Is there a gap in a qubit chain with the moves 001 ↔ 100, 010 ↔ 011 and 101 ↔ 110?

Each site of an infinite chain has the states |0⟩, |1⟩, and H = Σhᵢ, where hᵢ acts on 3 consecutive sites as P₁ + P₂ + P₃ + P₄, with orthogonal projectors on
P₁: 3|001⟩ + |100⟩
P₂: 2|010⟩ − |011⟩
P₃: 3|101⟩ − |110⟩
P₄: |111⟩
Bound Δ, the infimum of the positive spectrum over all finite defects and domain walls between zero-energy states.

All bounds are rounded outwards (lower ones down, upper ones up). The percentage width comes from the printed bounds, as does the percentage after “at least”, which is rounded down.

Up to period 3, the repeating pattern on which no term acts is 0.

Upper bounds. H maps a finite defect in such patterns only to other shapes and positions of it, and any positive level among these is at least Δ (z is the Bloch phase per step, tried at ±1). A search of hundreds of defects for low levels gave this example:
- …000 1 000… reaches more than 1000 shapes. Keeping 3, 10, 40, 200, 1000 of them, always adding the narrowest neighbour (widths up to 3, 5, 7, 9, 11), and minimizing ⟨H²⟩/⟨H⟩, which ignores zero modes, gives Δ ≤ 0.8340, 0.83072, 0.83046, 0.83045, 0.83045, the last at z = −1.

On 4 sites, h₁+h₂ splits the strings on which it acts into connected classes:
0001 0100 0101 0110 0111: [[9,3,0,0,0], [3,9,0,−4,0], [0,0,17,−3,−4], [0,−4,−3,3,0], [0,0,−4,0,12]]/10, characteristic polynomial (x − 1)(1250x⁴ − 5000x³ + 6225x² − 2450x + 72), eigenvalues 0.0319, 0.712, 1, 1.29, …
the 9 strings connected to 0010: eigenvalues 0.0311, 0.0454, 0.588, 0.735, …
1111: 2

On 5 sites, h₁+h₂+h₃ has these classes:
the 20 strings connected to 00001: eigenvalues 0.0397, 0.0773, 0.618, 0.723, …
the 10 strings connected to 00010: eigenvalues 0.0909, 0.675, 0.809, 1.11, …
11111: 3

A short certificate, checked exactly, is M = 0.05{h₁,h₂} + 0.3{h₂,h₃} + 0.65{h₃,h₄} + 0.35{h₁,h₃} + 0.65{h₂,h₄} + {h₁,h₄} + ΣᵢΣ_P aᵢ(P) Pᵢ ≥ 0, where h = ΣP:
projector | a₁, a₂, a₃, a₄ | 1 − Σa
P₁ | 0.07, 0.17, 0.11, 0.17 | 0.48
P₂ | 0.06, 0.36, 0.5, −0.4 | 0.48
P₃ | 0.2, 0.8, 0.1, −0.58 | 0.48
P₄ | 0.7, 0.2, 0.2, −0.58 | 0.48
The anticommutators have total weight 1 at each distance up to 3, as in H², and farther terms commute and have products ≥ 0. So the translates of M add up to at most H² − 0.48H, and Δ ≥ 0.48.

Lower bounds. Let εₘ be the least nonzero level of m consecutive terms with open ends. Terms more than 2 apart commute, so their products are ≥ 0, and ‖h‖ ≤ 1. Squaring the block and adding its translates, as Knabe did, then gives Δ ≥ (mεₘ − 2²)/(m − 2), which no length below makes positive. More flexibly, a semidefinite program makes Σᵢⱼhᵢhⱼ/(m − |i − j|) − γΣhᵢ/m + Y⊗1 − 1⊗Y ≥ 0 on the block, where Y acts on the excited states of m − 1 terms, within each class of strings that they connect. Over all translates Y cancels and only distant products are missing, so H² ≥ γH and Δ ≥ γ.
m | largest matrix | εₘ ≥ | in the class of | unknowns in Y | γ | seconds
3 | 20 | 0.0397 | 00001 | 61 | 0.484 | 0.03
4 | 41 | 0.0418 | 000010 | 266 | 0.783 | 0.07
5 | 84 | 0.0419 | 0000001 | 1093 | 0.8273 | 0.6
6 | 169 | 0.0420 | 00000010 | 4474 | 0.83028 | 15
7 | 340 | 0.0420 | 000000001 | – | not run | 0.07

What mattered at m = 5. Each version of that inequality is limited by a worst block state (uncertified), whose products at distance 0, 1, … add up to about the best γ, in units of its energy. With Y = 0 it has 46, 44, 8, 2, <1% of its energy on successive terms, whereas Y forces equal shares.
version | % of its energy in the leading parts of h | products by distance | γ
Y = 0 | P₂: 48, P₁: 48, P₃: 4, the rest: <1 | 1.000, −1.073, −0.172, 0.026, 0.002 | none
no products beyond distance 2 | P₁: 85, P₂: 10, P₃: 4, P₄: 1 | 1.000, −0.179, −0.198 | 0.623
full | P₁: 82, P₂: 16, P₃: 2, the rest: <1 | 1.000, −0.146, −0.139, 0.111, 0.001 | 0.8273

So 0.83028 ≤ Δ ≤ 0.83045, a width of 0.020% of the upper bound. The level ε₇ ≤ 0.0421, with 48, 45, 4, 3, <1, <1, ≈0% of its energy on successive terms, lies at least 94% below Δ: the ends put it inside the bulk gap.